Is there a bond in the 4fφ state of BeLi⁶⁺?

An electron in ℝ³ has H = −½Δ − 4/r_A − 3/r_B in atomic units, with A and B fixed R apart. In ξ = (r_A+r_B)/R and η = (r_B−r_A)/R, the level that becomes 4f in the united atom, 4fφ, has axial angular momentum m = 3, no node in ξ and no node in η. With its energy E(R), does W = E + 12/R have a well, or dip under its limit at infinite R?

Bounds are rounded outwards (lower ones down, upper ones up), with R²E rounded down and distances after "good to" up. The percentage and the limit on t come from the printed numbers, and are rounded down.

At large R, 4fφ becomes A's n = 4 parabolic state with n₁ = 0, n₂ = 0, at −1/2. There W ≈ −1/2 + 9/R + 45/(2R³) (uncertified), which repels at long range through the charges 3 and 3 of the fragments.

With E = −2p²/R², 2r_Ar_B(H−E) is the sum of X = −∂(ξ²−1)∂ + 9/(ξ²−1) + p²(ξ²−1) − 7Rξ on ξ > 1 and Y = −∂(1−η²)∂ + 9/(1−η²) + p²(1−η²) − Rη on |η| < 1. X's lowest eigenvalue α and Y's lowest β grow with p and cancel at the level, so 4fφ lies above a trial energy exactly when α + β > 0 there. On Laguerre and Legendre series, X and Y are diagonal plus a sum of squares. Dropping the squares beyond a cut gives exact floors under α and β, and zeroing the coefficients beyond it gives ceilings. At R = 80, cuts at N Laguerre and L Legendre terms give:
N | L | W ≥ | W ≤ | above −1/2?
2 | 12 | −0.967 | −0.325 | undecided
2 | 14 | −0.760 | −0.356 | undecided
2 | 16 | −0.572 | −0.374 | undecided
2 | 18 | −0.440 | −0.383 | yes
2 | 20 | −0.397 | −0.386 | yes
2 | 23 | −0.389 | −0.387 | yes

By the virial theorem the product RE falls as R grows, with slope −⟨−½Δ⟩. So a floor under E at R keeps W ≥ −1/2 inwards as far as (RE + 12)/(−1/2). From R = 80:
E(80) ≥ −0.538, so RW ≥ 80×(−0.538) + 12 = −31.04, good to 63.
E(63) ≥ −0.548, so RW ≥ 63×(−0.548) + 12 = −22.524, good to 46.
E(46) ≥ −0.566, so RW ≥ 46×(−0.566) + 12 = −14.036, good to 29.
E(29) ≥ −0.603, so RW ≥ 29×(−0.603) + 12 = −5.487, good to 11.
E(11) ≥ −0.764, so RW ≥ 11×(−0.764) + 12 = 3.596, which isn't negative.
These 5 steps (50 ms) prove W ≥ −1/2 for all R ≤ 80. They exclude neither a well above −1/2 nor one beyond 80. The 9/R alone would allow steps of 9/(1/2) ≈ 18; the first is 17, and the shortest but the last 17.

As the lowest level of its symmetry, 4fφ also has a concave R²E, since in lengths scaled by R it is the minimum of expectation values that are linear in R. So its chords are floors, and 4 of them (with coefficients shown rounded) do the same work:
0 to 10: R²E from 0 to −78.84, so W ≥ 4.116/R ≥ 0.4116
10 to 20: R²E from −78.84 to −259.18, so W ≥ 101.5/R² − 6.034/R ≥ −0.0480
20 to 40: R²E from −259.18 to −919.52, so W ≥ 401.16/R² − 21.017/R ≥ −0.2753
40 to 80: R²E from −919.52 to −3439.74, so W ≥ 1600.7/R² − 51.0055/R ≥ −0.4064

At R = 80, E ≤ −0.5374 lies at least 0.0374 under −1/2, which is at least 24.9% of the repulsion 12/80. Multiplying both charges by t and dividing R by t multiplies E by t² and the repulsion by t³, so 4fφ would dip under its limit for t < 0.249.